⁸Be in the p3/2–p1/2 shell model with a Gaussian force, spin 3

⁸Be is modelled as two protons and two neutrons outside an inert ⁴He core, in the finite basis of the orbits 0p3/2 and 0p1/2 at ε = 0 and 3 MeV. They interact only through the force v exp(−r₁₂²/(0.8 b)²), for oscillator orbitals of length b, with v = −48, −32, −8 and 20 MeV in triplet-even, singlet-even, triplet-odd and singlet-odd states. Bound E, the lowest of the 8 levels with spin I = 3.

Bounds are rounded outwards (lower ones down, upper ones up). Gaps come from the printed numbers.

Diagonal elements of the interaction V, in MeV:
p3/2–p3/2, J = 0…3: −2.52, −1.94, −0.83, −3.03
p3/2–p1/2, J = 1, 2: −3.69, −3.03 (T = 0) and −0.23, −1.43 (T = 1)
p1/2–p1/2, J = 0, 1: −1.38, −2.32
Between J = 0 pairs in p3/2, p1/2, V ≈ [−2.52, −1.62; −1.62, −1.38].

Average over all determinants of protons (p3/2)², neutrons (p3/2)². Pair counts times means of the unrounded V, isospin 0 then 1, are 2.5·(−2.705) + 3.5·(−1.110) for p3/2–p3/2. With Σε = 0, this centroid, taken without regard to spin, is −10.65.

H is the sum over 6 pairs of V + (ε₁ + ε₂)/3, whose lowest eigenvalues, with their (J, T), are at least −4.882 (1, 0), −3.206 (0, 1), −3.034 (3, 0) and −2.034 (2, 0). So E ≥ 6·(−4.882) ≥ −29.30. By Yang's bound one pair state holds at most 4·10/(2·12) = 5/3 pairs, so filling the multiplets gives E ≥ 5·(−4.882) + 1·(−3.206) ≥ −27.62.

Minimizing ⟨H⟩ over two-body density matrices that obey necessary conditions gives a lower bound. Coupled to good angular momentum, the matrix has 15 entries, with ⟨I²⟩ = 12 (which fixes the spin only on average). D, Q and G require ⟨O†O⟩ ≥ 0 for O = aa, a†a† and a†a, and T1 and T2 require ⟨O†O + OO†⟩ ≥ 0 for a†a†a† and a†a†a, in blocks labelled by the rank and isospin of O. Where a row's optimum clearly violates a block not yet imposed, one is named.
conditions | blocks, largest size | E ≥ | gap | violated eigenvalue | time
D | 6, 3 | −24.49 | 251% | G(0, 1): −0.72 | 30 ms
DQ | 12, 3 | −24.49 | 251% | G(0, 1): −0.72 | 20 ms
DG | 14, 4 | −16.27 | 101% | T2(1/2, 3/2): −0.097 | 30 ms
DQG | 20, 4 | −16.27 | 101% | T2(1/2, 3/2): −0.097 | 40 ms
+T1 | 27, 5 | −15.57 | 88% | T2(1/2, 1/2): −0.043 | 40 ms
+T2 | 36, 17 | −15.26 | 83% | – | 70 ms
From above, diagonalization (12 states, 20 ms) gives −10.71. So −15.26 ≤ E ≤ −10.71 MeV, with the lower bound from the +T2 row, whose own certificate isn't printed. Gaps to that upper bound are shares of 5.50 MeV, the depth of V's lowest eigenvalue.

In the trial state, the DQG certificate's squares make up its gap of 5.56 MeV (G 87%, D 13%). Of its 8 G blocks, these matter most. Listed, from unrounded values, are the lowest eigenvalue at the DQ optimum, the MeV lost if the block is dropped, its squares' value in the trial state, and the main transitions in its leading square.
block | eigenvalue | loss | value | transitions
(0, 1) | −0.72 | 4.6 | 3.34 | 67% p3/2→p3/2, 33% p1/2→p1/2
(1, 0) | −0.13 | 0.16 | 0.33 | 74% p1/2→p3/2, 19% p1/2→p1/2
(1, 1) | −0.05 | 0.089 | 1.17 | 43% p3/2→p3/2, 43% p1/2→p3/2, 7% p1/2→p1/2

The orbits' occupations (uncertified), and the number of pairs in the fullest J = 0 isotriplet:
optimum | p3/2 | p1/2 | pairs
DQ | 3.31 | 0.69 | <0.001
DQG | 3.45 | 0.55 | 0.41
+T1 | 3.51 | 0.49 | 0.60
+T2 | 3.48 | 0.52 | 0.58
diagonalization | 3.76 | 0.24 | 0.47

The lowest level of each of these spins, with the same H, has these two lower bounds and upper bound:
I | DQG | +T2 | E ≤
0 | −19.32 | −19.14 | −19.07
1 | −18.93 | −18.58 | −11.44
2 | −17.94 | −17.29 | −16.99
3 | −16.27 | −15.26 | −10.71
4 | −13.53 | −12.30 | −12.29
Above the I = 0 level, I = 2 lies at 1.78 to 2.15, I = 4 lies at 6.77 to 6.85 and I = 1 lies at 0.49 to 7.70 MeV, and I = 3 lies above it too. A mixture of the I = 0 and 4 trial states has the same ⟨I²⟩ as I = 3 and an energy of at most −15.00, so no further positivity condition could lift that spin's bound above that energy.